Weighted cluster bounds for the spinless t–V model on a chain with four-rings and three sites per cell at n = 1/2

Spinless fermions move on an infinite one-dimensional lattice with sites A, B and C in each cell. Each cell's bonds, with the far end's cell offset in brackets, are of three types:
  α: A–B
  β: A–C, B–C(1)
  γ: A–A(1), B–B(1)
Coordination numbers are 4 for A and B, and 2 for C.

  H = Σ_bonds [−t T_ij + V q_i q_j],

with T_ij = c†_i c_j + h.c. and q_i = n_i − ½. Here t = 1 and V = 6. There are n = 1/2 fermions per site, or 3/2 per cell, and e is the ground-state energy per site. How well do clusters of 2 to 14 sites bound e from below?

Bounds are rounded outwards (lower ones down, upper ones up). Unless stated otherwise, gaps and percentages come from the printed numbers.

Single bonds. First write H as a sum of two-site operators h.
  α, 1 per cell (1 = A, 2 = B): h = −T_12 + 6 q_1 q_2. With N = 0 to 2 fermions the lowest levels are 1.5, −2.5 and 1.5.
  β, 2 per cell (1 = A, 2 = C): the same h as α.
  γ, 2 per cell (1 = A, 2 = A): the same h as α.
The minima add, so e ≥ [−2.5 + 2 × (−2.5) + 2 × (−2.5)]/3 ≥ −4.1667.

Upper bounds come from trial states. Uncorrelated sites, filled at random, have energy 0. A Hartree–Fock state in a doubled cell (densities that differ by up to 0.97 on equivalent sites) gives e ≤ −2.608178. A matrix-product state of bond dimension 16 gives e ≤ −2.608384. A gap is the distance from a lower bound to −2.608384, relative to the energy 2.608384 gained over the uncorrelated sites.

Anderson's clusters. Averaging a ground state over the lattice's symmetries keeps its energy and gives equivalent terms equal means. The equivalent sites are A ~ B. So if a cluster operator h has the same total coefficient, for each type of term, as one cell of H, then 3e = ⟨h⟩, which is at least the lowest level λ of h over all sectors of particle number. Particle–hole symmetry makes a chemical potential unnecessary. A cluster's means refer to the lowest state of h, or to a mixture if there are several. Several clusters (I, II, …) may share h, and then their λ add. In equal sharing, each of them counts once for every symmetric copy that it has per cell. The table gives the lower bound on e when each total is shared equally, and when the shares are optimized. Sites are named by position, so B1 is site B of cell 1.
row | sites | shape | bonds | largest sector | equal weights | optimized | gap | seconds
(a) | A0 B0 C0; A0 B0 A1 | path; path | 1α 1β; 1α 1γ | 3 | −3.439237 | −3.439237 | 32% | <0.1
(b) | A0 B0 C0; A0 A1 C1 | path; path | 1α 1β; 1β 1γ | 3 | −3.058215 | −3.022589 | 16% | <0.1
(c) | A0 B0 A1 C1 | 4-ring | 1α 2β 1γ | 6 | −2.914214 | −2.770691 | 6.2% | <0.1
(d) | A0 B0 A1 B1 C1 | three 4-rings | 2α 2β 2γ | 10 | −2.707337 | −2.707337 | 3.8% | <0.1
(e) | A0 A1 B1 C1 A2 | star | 1α 1β 2γ | 10 | −2.717189 | −2.717189 | 4.2% | <0.1
(f) | B0 A1 B1 C1 A2 C2 | two 4-rings | 1α 4β 2γ | 20 | −2.709181 | −2.697015 | 3.4% | <0.1
(g) | A0 B0 A1 B1 C1 A2 | three 4-rings, one dangling site | 2α 2β 3γ | 20 | −2.668885 | −2.651287 | 1.6% | <0.1
(h) | A0 B0 A1 B1 C1 A2 C2 | four 4-rings | 2α 4β 3γ | 35 | −2.657766 | −2.624102 | 0.60% | 0.1
(i) | B0 A1 B1 A2 B2 C2 A3 | three 4-rings, two dangling sites | 2α 2β 4γ | 35 | −2.653928 | −2.649841 | 1.6% | <0.1
(j) | A0 B0 A1 B1 C1 A2 B2 C2 | six 4-rings | 3α 4β 4γ | 70 | −2.647019 | −2.611598 | 0.12% | 0.1
(k) | B0 A1 B1 C1 A2 B2 C2 A3 C3 | five 4-rings | 2α 6β 4γ | 126 | −2.641185 | −2.620754 | 0.47% | 0.2
(l) | A0 B0 A1 B1 C1 A2 B2 C2 A3 | six 4-rings, one dangling site | 3α 4β 5γ | 126 | −2.642923 | −2.610096 | 0.066% | 0.3
(m) | A0 B0 A1 B1 C1 A2 B2 C2 A3 C3 | seven 4-rings | 3α 6β 5γ | 252 | −2.637754 | −2.609658 | 0.049% | 0.8
(n) | B0 A1 B1 A2 B2 C2 A3 B3 C3 A4 | six 4-rings, two dangling sites | 3α 4β 6γ | 252 | −2.639420 | −2.610003 | 0.062% | 0.3
(o) | B0 A1 B1 C1 A2 B2 C2 A3 B3 C3 A4 C4 | eight 4-rings | 3α 8β 6γ | 924 | −2.631113 | −2.609420 | 0.040% | 1
(p) | A0 B0 A1 B1 C1 A2 B2 C2 A3 B3 C3 A4 | nine 4-rings, one dangling site | 4α 6β 7γ | 924 | −2.633023 | −2.608677 | 0.011% | 2
(q) | A0 B0 A1 B1 C1 A2 B2 C2 A3 B3 C3 A4 B4 C4 | twelve 4-rings | 5α 8β 8γ | 3432 | −2.627645 | −2.608502 | 0.0045% | 5
With equal weights (f) loses to some smaller cluster. Optimized, (h) with 7 sites beats every equal-weight row.

Number the sites as listed, from 1. Row (b) has bonds α 12, β 13 in I and β 23, γ 12 in II. Its optimized weights round to
  h on I = −T_12 − 0.67 T_13 + 6 q_1 q_2 + 4 q_1 q_3.
  h on II = −1.33 T_23 − 2 T_12 + 8 q_2 q_3 + 12 q_1 q_2.
With 0, 1, 2, … fermions the lowest levels are about 2.50, −3.024, −3.024, 2.50 on I; 5.00, −6.044, −6.044, 5.00 on II. The proved minima give e ≥ [−3.023649 − 6.044120]/3 ≥ −3.022590. A separate certificate, not shown, has less rounded coefficients, and its own minima over all particle numbers give −3.022589.

Row (f) has bonds α 23, β 14 24 36 56, γ 13 25. Its optimized weights round to
  h = −T_23 − 1.59(T_14 + T_56)/2 − 0.41(T_24 + T_36)/2 − 2(T_13 + T_25)/2 + 6 q_2 q_3 − 5.9(q_1 q_4 + q_5 q_6)/2 + 17.9(q_2 q_4 + q_3 q_6)/2 + 12(q_1 q_3 + q_2 q_5)/2.
The levels are about 7.50, −4.08, −8.093, −8.091, −8.093, −4.08, 7.50. The proved minimum gives e ≥ −8.092746/3 = −2.697582. A separate certificate with less rounded coefficients gives −2.697015.

Row (g) has bonds α 12 34, β 25 35, γ 13 24 36. Its optimized weights round to
  h = −0.35 T_12 − 0.65 T_34 − 0.62 T_25 − 1.38 T_35 − 0.7 T_13 − 0.28 T_24 − 1.02 T_36 − 1.33 q_1 q_2 + 7.33 q_3 q_4 + 1.27 q_2 q_5 + 10.73 q_3 q_5 + 10.93 q_1 q_3 − 0.14 q_2 q_4 + 1.21 q_3 q_6.
The levels are about 7.50, −7.954, −7.954, −7.31, −7.954, −7.954, 7.50. The proved minimum gives e ≥ −7.954188/3 = −2.651396. A separate certificate with less rounded coefficients gives −2.651287.

Row (j) has bonds α 12 34 67, β 25 35 48 68, γ 13 24 36 47. In its certificate, h is the sum over rows of the coefficient times the average of the operators.
operators | equal share | mean at equal shares (uncertified) | optimized coefficient, rounded
T_ij on α bonds, total −1:
  T_12, T_67 | 2/3 | 0.12 | −0.21
  T_34 | 1/3 | 0.06 | −0.79
T_ij on β bonds, total −2:
  T_25, T_68 | 1/2 | 0.25 | −0.97
  T_35, T_48 | 1/2 | 0.16 | −1.03
T_ij on γ bonds, total −2:
  T_13, T_47 | 1/2 | 0.20 | −1.17
  T_24, T_36 | 1/2 | 0.14 | −0.83
q_i q_j on α bonds, total 6:
  q_1 q_2, q_6 q_7 | 2/3 | −0.23 | −2.94
  q_3 q_4 | 1/3 | −0.23 | 8.94
q_i q_j on β bonds, total 12:
  q_2 q_5, q_6 q_8 | 1/2 | −0.24 | −4.28
  q_3 q_5, q_4 q_8 | 1/2 | −0.23 | 16.28
q_i q_j on γ bonds, total 12:
  q_1 q_3, q_4 q_7 | 1/2 | −0.24 | 3.32
  q_2 q_4, q_3 q_6 | 1/2 | −0.23 | 8.68
The levels are about 7.50, −4.90, −7.832, −7.74, −7.835, −7.74, −7.832, −4.90, 7.50. The proved minimum gives e ≥ −7.834812/3 = −2.611604. A separate certificate with less rounded coefficients gives −2.611598. Equal weights let ⟨T_25⟩ exceed ⟨T_35⟩ by 0.09, and the optimum brings both to about 0.17.

Reweighting (j) gains 0.035421, or 92% of its gap at equal weights. By the unrounded bounds of separate runs, reweighting only q_i q_j gives 60% of that gain and only T_ij gives 16%.

The gap 0.003214 of (j) splits among the terms of H by the difference of their uncertified means:
term | coefficient per site | mean in the bound | in the best trial state | part of the gap
T_ij on α bonds | −1/3 | 0.10420 | 0.10300 | 0.0004
T_ij on β bonds | −2/3 | 0.16792 | 0.16008 | 0.0052
T_ij on γ bonds | −2/3 | 0.11442 | 0.10587 | 0.0057
q_i q_j on α bonds | 2 | −0.23638 | −0.23774 | −0.0027
q_i q_j on β bonds | 4 | −0.24168 | −0.24242 | −0.0030
q_i q_j on γ bonds | 4 | −0.23730 | −0.23790 | −0.0024

Result: −2.608502 ≤ e ≤ −2.608384, a gap of 0.0045%. The lower bound comes from row (q), by a separate certificate that is not shown.